A sum of squares for spinless fermions on a wheel with five spokes

The c are fermion operators, and n = c†c. There are N particles. Enclose the lowest eigenvalue E₀ of
  (a) H = −n₁n₂ − n₁n₅ + 2n₁n₆ − n₂n₃ + 2n₂n₆ − n₃n₄ + 2n₃n₆ − n₄n₅ + 2n₄n₆ + 2n₅n₆ + (2c†₁c₂ + 2c†₁c₅ + 2c†₁c₆ + 2c†₂c₃ + 2c†₂c₆ + 2c†₃c₄ + 2c†₃c₆ + 2c†₄c₅ + 2c†₄c₆ + 2c†₅c₆ + h.c.); N = 2
  (b) H = 2n₁n₂ + 2n₁n₅ + 3n₁n₆ + 2n₂n₃ + 3n₂n₆ + 2n₃n₄ + 3n₃n₆ + 2n₄n₅ + 3n₄n₆ + 3n₅n₆ + (2c†₁c₂ + 2c†₁c₅ + 2c†₁c₆ + 2c†₂c₃ + 2c†₂c₆ + 2c†₃c₄ + 2c†₃c₆ + 2c†₄c₅ + 2c†₄c₆ + 2c†₅c₆ + h.c.); N = 3

Bounds are rounded outwards (lower ones down, upper ones up). Unless stated otherwise, percentages come from the rounded numbers as printed.

(a) The aim is to write the energy as a constant plus squares A†A, whose means cannot be negative. H is unchanged by complex conjugation and the site permutations (1 2 3 4 5) and (1 2)(3 5). Average the ground state over the group that these generate, and write ≃ between operators that then have equal means. Then H ≃ 20c†₁c₂ + 20c†₁c₆ − 5n₁n₂ + 10n₁n₆. Take
  A₁ = 13c₁ + 14c₂ + 3c₃ − 4c₄ + 4c₅ + 10c₆ − 3n₁c₂ + 4n₂c₆ − 3n₃c₂
    A₁†A₁ = 169n₁ + 196n₂ + 9n₃ + 16n₄ + 16n₅ + 100n₆ − 75n₁n₂ − 75n₂n₃ + 96n₂n₆ + 18n₁n₂n₃ + (182c†₁c₂ + 39c†₁c₃ − 52c†₁c₄ + 52c†₁c₅ + 130c†₁c₆ + 42c†₂c₃ − 56c†₂c₄ + 56c†₂c₅ + 140c†₂c₆ − 12c†₃c₄ + 12c†₃c₅ + 30c†₃c₆ − 16c†₄c₅ − 40c†₄c₆ + 40c†₅c₆ − 9n₁c†₂c₃ + 12n₁c†₂c₄ − 12n₁c†₂c₅ − 30n₁c†₂c₆ + 52n₂c†₁c₆ + 12n₂c†₃c₆ − 16n₂c†₄c₆ + 16n₂c†₅c₆ − 39n₃c†₁c₂ + 12n₃c†₂c₄ − 12n₃c†₂c₅ − 30n₃c†₂c₆ + h.c.) ≃ 406n₁ + 100n₆ + 496c†₁c₂ − 2c†₁c₃ + 600c†₁c₆ − 150n₁n₂ + 96n₁n₆ − 96n₁c†₂c₃ + 8n₁c†₂c₆ + 18n₁n₂n₃
  A₂ = 2n₁ + 3c†₁c₅ + 2n₁n₂ − n₁n₅
    A₂†A₂ = 4n₁ + 9n₅ + 12n₁n₂ − 12n₁n₅ − 4n₁n₂n₅ + (6c†₁c₅ + 6n₂c†₁c₅ + h.c.) ≃ 13n₁ + 12c†₁c₂ + 12n₁c†₂c₃ − 4n₁n₂n₃
  (Σn − 2) ≃ −2 + 5n₁ + n₆, whose mean is 0
Let W = A₁†A₁ + 8A₂†A₂ − 102(Σn − 2), and compare it with the energy term by term:
operator | coefficient in W | in 30H
c†₁c₂ | 496 + 8·12 = 592 | 600
c†₁c₆ | 600 | 600
n₁n₂ | −150 | −150
n₁n₆ | 96 | 300
n₁ | 406 + 8·13 − 102·5 = 0 | 0
c†₁c₃ | −2 | 0
n₁c†₂c₃ | −96 + 8·12 = 0 | 0
n₁c†₂c₆ | 8 | 0
n₆ | 100 − 102 = −2 | 0
n₁n₂n₃ | 18 + 8·(−4) = −14 | 0
1 | −102·(−2) = 204 | 0
So 30H ≃ W − 204 + 2n₆ + 8c†₁c₂ + 2c†₁c₃ + 204n₁n₆ − 8n₁c†₂c₆ + 14n₁n₂n₃. As ⟨W⟩ ≥ 0 and products of n's have means in [0, 1] and the other terms in [−½, ½], E₀ ≥ (−204 − 4 − 1 − 4)/30 = −71/10 = −7.1.

For an upper bound, take the state (unnormalized; a ket lists its sites' occupations, and its own creation operators stand in the order of those sites):
  2|110000⟩ − 3|101000⟩ + 3|100100⟩ − 2|100010⟩ + 2|011000⟩ − 3|010100⟩ + 3|010010⟩ + 2|001100⟩ − 3|001010⟩ + 2|000110⟩ on sites 1, 2, 3, 4, 5 and 6, with ⟨c†₁c₂⟩ = ⟨c†₁c₅⟩ = ⟨c†₂c₃⟩ = ⟨c†₃c₄⟩ = ⟨c†₄c₅⟩ = −21/65, ⟨c†₁c₆⟩ = ⟨c†₂c₆⟩ = ⟨c†₃c₆⟩ = ⟨c†₄c₆⟩ = ⟨c†₅c₆⟩ = ⟨n₁n₆⟩ = ⟨n₂n₆⟩ = ⟨n₃n₆⟩ = ⟨n₄n₆⟩ = ⟨n₅n₆⟩ = 0, ⟨n₁n₂⟩ = ⟨n₁n₅⟩ = ⟨n₂n₃⟩ = ⟨n₃n₄⟩ = ⟨n₄n₅⟩ = 4/65
This gives 20·(−21/65) = −84/13 from the hopping and −5·(4/65) = −4/13 from the interaction. So ⟨H⟩ = −88/13 ≤ −6.7692.

Hence −7.1 ≤ E₀ ≤ −6.7692, a gap of 5.1% of the energy that the trial state gains by hopping (6.462). Numerically (uncertified) E₀ ≈ −6.7720, so the lower bound has over 99% of the slack. Of the unrounded lower bound's slack in the ground state, in shares rounded to add up, the squares in turn hold 15%, 17%, and the leftover terms 68%.

(b) Average as before. Then H ≃ 20c†₁c₂ + 20c†₁c₆ + 10n₁n₂ + 15n₁n₆. Take
  A₁ = 2c₂ + 4c₃ + 3c₄ + c₅ + 4c₆ − n₄c₅
    A₁†A₁ = 4n₂ + 16n₃ + 9n₄ + n₅ + 16n₆ − n₄n₅ + (8c†₂c₃ + 6c†₂c₄ + 2c†₂c₅ + 8c†₂c₆ + 12c†₃c₄ + 4c†₃c₅ + 16c†₃c₆ + 3c†₄c₅ + 12c†₄c₆ + 4c†₅c₆ − 2n₄c†₂c₅ − 4n₄c†₃c₅ − 4n₄c†₅c₆ + h.c.) ≃ 30n₁ + 16n₆ + 46c†₁c₂ + 24c†₁c₃ + 80c†₁c₆ − n₁n₂ − 4n₁c†₂c₄ − 8n₁c†₂c₆ − 8n₂c†₁c₃
  A₂ = n₆c₁ − 2n₆c₂ + 5n₆c₄ + 6n₆c₅
    A₂†A₂ = n₁n₆ + 4n₂n₆ + 25n₄n₆ + 36n₅n₆ − (2n₆c†₁c₂ − 5n₆c†₁c₄ − 6n₆c†₁c₅ + 10n₆c†₂c₄ + 12n₆c†₂c₅ − 30n₆c†₄c₅ + h.c.) ≃ 66n₁n₆ + 68n₆c†₁c₂ − 34n₆c†₁c₃
  A₃ = 4c†₂ − 6c†₃ + 15c†₄ − 7c†₅ + 4n₄c†₅ − 8n₅c†₄ − 7n₆c†₄ + 3n₆c†₅
    A₃†A₃ = 326 − 16n₂ − 36n₃ − 265n₄ − 225n₅ − 194n₆ + 216n₄n₅ + 185n₄n₆ + 145n₅n₆ − 136n₄n₅n₆ + (24c†₂c₃ − 60c†₂c₄ + 28c†₂c₅ + 90c†₃c₄ − 42c†₃c₅ + 21c†₄c₅ − 16n₄c†₂c₅ + 24n₄c†₃c₅ + 32n₅c†₂c₄ − 48n₅c†₃c₄ + 28n₆c†₂c₄ − 12n₆c†₂c₅ − 42n₆c†₃c₄ + 18n₆c†₃c₅ − 21n₆c†₄c₅ + h.c.) ≃ 326 − 542n₁ − 194n₆ + 270c†₁c₂ − 148c†₁c₃ + 216n₁n₂ + 330n₁n₆ − 96n₁c†₂c₃ + 32n₁c†₂c₄ + 48n₂c†₁c₃ − 126n₆c†₁c₂ + 68n₆c†₁c₃ − 136n₁n₂n₆
  A₄ = 4n₄ + c†₃c₆ + 6c†₄c₅ + 6c†₄c₆ + 8n₃n₄
    A₄†A₄ = 16n₄ + 36n₅ + 37n₆ + 128n₃n₄ − n₃n₆ − 36n₄n₅ − 36n₄n₆ + (24c†₄c₅ + 24c†₄c₆ + 36c†₅c₆ + 48n₃c†₄c₅ + 48n₃c†₄c₆ + 12n₄c†₃c₆ − 36n₄c†₅c₆ − 6n₆c†₃c₄ − 6c†₃c†₅c₆c₄ + h.c.) ≃ 52n₁ + 37n₆ + 48c†₁c₂ + 120c†₁c₆ + 92n₁n₂ − 37n₁n₆ + 96n₁c†₂c₃ + 48n₁c†₂c₆ − 12n₆c†₁c₂
  (Σn − 3) ≃ −3 + 5n₁ + n₆, whose mean is 0
Let W = 6A₁†A₁ + 2A₂†A₂ + A₃†A₃ + A₄†A₄ + 62(Σn − 3):
operator | in W | in 30H
c†₁c₂ | 6·46 + 270 + 48 = 594 | 600
c†₁c₆ | 6·80 + 120 = 600 | 600
n₁n₂ | 6·(−1) + 216 + 92 = 302 | 300
n₁n₆ | 2·66 + 330 − 37 = 425 | 450
n₁ | 6·30 − 542 + 52 + 62·5 = 0 | 0
c†₁c₃ | 6·24 − 148 = −4 | 0
n₁c†₂c₄ | 6·(−4) + 32 = 8 | 0
n₂c†₁c₃ | 6·(−8) + 48 = 0 | 0
n₆ | 6·16 − 194 + 37 + 62 = 1 | 0
n₁c†₂c₆ | 6·(−8) + 48 = 0 | 0
n₆c†₁c₂ | 2·68 − 126 − 12 = −2 | 0
n₆c†₁c₃ | 2·(−34) + 68 = 0 | 0
n₁c†₂c₃ | −96 + 96 = 0 | 0
n₁n₂n₆ | −136 | 0
1 | 326 + 62·(−3) = 140 | 0
So 30H ≃ W − 140 − n₆ + 6c†₁c₂ + 4c†₁c₃ − 2n₁n₂ + 25n₁n₆ − 8n₁c†₂c₄ + 2n₆c†₁c₂ + 136n₁n₂n₆. Thus E₀ ≥ (−140 − 1 − 3 − 2 − 2 − 4 − 1)/30 = −51/10 = −5.1.

For an upper bound, fill the orthogonal orbitals (0, −2, −2, 0, −3, 3), (3, 0, 0, 3, −2, −2) and (2, −3, 3, −2, 0, 0). Then γᵢⱼ = ⟨c†ᵢcⱼ⟩ is the sum of vᵢvⱼ/|v|² over the orbitals v, so γ₁₁ = γ₂₂ = γ₃₃ = γ₄₄ = γ₅₅ = γ₆₆ = 1/2, γ₁₂ = γ₁₅ = γ₁₆ = γ₂₆ = γ₃₄ = γ₃₆ = γ₄₅ = γ₄₆ = −3/13, γ₂₃ = γ₅₆ = −5/26. By Wick's theorem, ⟨nᵢnⱼ⟩ = γᵢᵢγⱼⱼ − γᵢⱼ², so ⟨n₁n₂⟩ = ⟨n₁n₅⟩ = ⟨n₁n₆⟩ = ⟨n₂n₆⟩ = ⟨n₃n₄⟩ = ⟨n₃n₆⟩ = ⟨n₄n₅⟩ = ⟨n₄n₆⟩ = 133/676, ⟨n₂n₃⟩ = ⟨n₅n₆⟩ = 36/169. This gives 32·(−3/13) + 8·(−5/26) = −116/13 from the hopping and 20·(133/676) + 5·(36/169) = 5 from the interaction. So ⟨H⟩ = −51/13 ≤ −3.9230.

Hence −5.1 ≤ E₀ ≤ −3.9230, a gap of 13% of the energy that the trial state gains by hopping (8.923). Numerically E₀ ≈ −4.0547, so the lower bound has 89% of the slack. The squares hold 4%, 2%, 20%, 15%, and the leftover terms 59%.